Bounds on the magnetization curve of the spin-1/2 Heisenberg antiferromagnet on the triangle-decorated simple cubic lattice, J = (1, 1)

Spins 1/2 sit on the infinite simple cubic lattice with an extra site joined to both ends of every bond. Its 3D cell has four sites (A, B1 to B3), and A(1,0,0) is A shifted by (1,0,0) cells. Each cell's nine bonds form two symmetry classes:
class 1, J₁ = 1: A–A(1,0,0), A–A(0,1,0), A–A(0,0,1) (original bonds, making a connected net)
class 2, J₂ = 1: A–B1, A–B1(0,1,0), A–B2, A–B2(0,0,1), A–B3, A–B3(−1,0,0) (making a connected net)
H = Σ J Sᵢ·Sⱼ − h Σ Sᶻᵢ counts each bond once, with ħ = 1. Bound the ground-state energy per site e at every h ≥ 0, and the field h* at which all spins become polarized.

Decimal bounds and ranges are rounded outwards (lower ends down, upper ends up). Gaps and the trial energy's size come from the rounded bounds.

Let c₁, c₂ be the mean of ⟨S·S⟩ over each class, and m that of ⟨Sᶻ⟩, which by site letter is m = (1/4)m(A) + (3/4)m(B). Then e = (3/4)c₁ + (3/2)c₂ − hm. A piece with total spin T has Tᶻ ≤ T, so any rising line under its levels, plotted against T, is an operator inequality in Tᶻ. Averaged over the piece's symmetry copies, it holds for these means in any state. S₁, S₂, … are a piece's spins as listed, and a sum of spins shares its letter with its quantum number.

The bond A–A(1,0,0) has levels −3/4, 1/4 at T = 0, 1, so c₁ ≥ max[−3/4, 2m(A) − 3/4].
The bond A–B1 likewise gives c₂ ≥ max[−3/4, m(A) + m(B) − 3/4].
(a) On the triangle {A, B1, A(0,−1,0)}, T = S₁+S₂+S₃ gives S₁·S₂ + S₁·S₃ + S₂·S₃ = (1/2)T(T+1) − 9/8. Its lowest level for each T is −3/4, 3/4 at T = 1/2, 3/2, and Tᶻ averages to 2m(A) + m(B). So
  c₁ + 2c₂ ≥ max[−3/4, 3m(A) + (3/2)m(B) − 3/2].
(b) On the bow tie {A, B1, A(0,−1,0), B2, A(0,0,−1)}, K = S₂+S₃, L = S₄+S₅, M = K+L and T = S₁+M give S₁·M + S₄·S₅ + S₂·S₃ = (1/2)T(T+1) − (1/2)M(M+1) + (1/2)L(L+1) + (1/2)K(K+1) − 15/8. Its lowest level for each T is −3/2, −1, 3/2 at T = 1/2, 3/2, 5/2, and Tᶻ averages to 3m(A) + 2m(B). So
  2c₁ + 4c₂ ≥ max[−3/2, (3/2)m(A) + m(B) − 7/4, (15/2)m(A) + 5m(B) − 19/4].

Minimizing e under these, with c₁ ≤ 1/4, c₂ ≤ 1/4, |m(A)| ≤ 1/2 and |m(B)| ≤ 1/2, gives a broken line:
h | optimal c₁, c₂ | optimal m(A), m(B) | e ≥
0 to 9/4 | 1/12, −5/12 | −1/6, 1/2 | −9/16 − (1/3)h
9/4 to 9 | −7/36, −7/36 | 1/18, 1/2 | −7/16 − (7/18)h
above 9 | 1/4, 1/4 | 1/2, 1/2 | 9/16 − (1/2)h
As e is concave in h, and its slope is at least −1/2, only the corners need proof, each by a positive combination of the inequalities:
  h = 0: e = (3/4)(c₁ + 2c₂) ≥ −9/16
  h = 9/4: e = (21/16)(−m(B)) + (3/16)(4c₁ + 8c₂ − 3m(A) − 2m(B)) ≥ −21/32 − 21/32 = −21/16
  h = 9: e = (45/8)(−m(B)) + (3/8)(2c₁ + 4c₂ − 6m(A) − 3m(B)) ≥ −45/16 − 9/8 = −63/16

Trial states give upper bounds. In the cone state the spins have azimuth 0° at A, 120° at B1, 120° at B2, 120° at B3, advancing by 240°, 120° and 120° per cell along the axes, and one polar angle θ. So e ≤ −(9/32) sin²θ + (9/16) cos²θ − (1/2)h cos θ, which is least at cos θ = (8/27)h, up to 1.
State 1 has A down and the rest up: c₁ = 1/4, c₂ = −1/4 and m = 1/4, so e ≤ −3/16 − (1/4)h.
State 2 has all spins up: c₁ = 1/4, c₂ = 1/4 and m = 1/2, so e ≤ 9/16 − (1/2)h.

The pieces are added one at a time below. Gaps are relative to 0.281, the size of the trial energy at h = 0. The last column is what the inequalities allow once e is at most the trial energy, before that is rounded.
h | e ≥ from bonds | with (a) | with (b) | e ≤ | gap | m over its saturated value
0 | −1.688 | −0.563 | −0.563 | −0.281 (cone) | 100% | ≤ 0.82
2 | −2.188 | −1.313 | −1.230 | −0.687 (state 1) | 193% | 0.12 to 0.93
4 | −2.688 | −2.063 | −1.994 | −1.437 (state 2) | 198% | 0.43 to 1.00
6 | −3.188 | −2.813 | −2.771 | −2.437 (state 2) | 119% | 0.62 to 1.00
8 | −3.938 | −3.563 | −3.549 | −3.437 (state 2) | 40% | 0.73 to 1.00

Above h = 9 the lower bound equals the polarized state's energy, so h* ≤ 9. The cone is lower than that state up to h = 27/8. Small tilts εu, with u = 1, 0, 0, 0 on A, B1, B2, B3 and reversed with each step along the first, second or third axis, do better. As Σ(uᵢ − uⱼ)² is 12 and 6 by class, they change a cell's energy by ε²/2 times hΣSᵢuᵢ² − ΣJSᵢSⱼ(uᵢ − uⱼ)² = (1/2)h − 9/2, which is negative for h < 9. So h* = 9 exactly.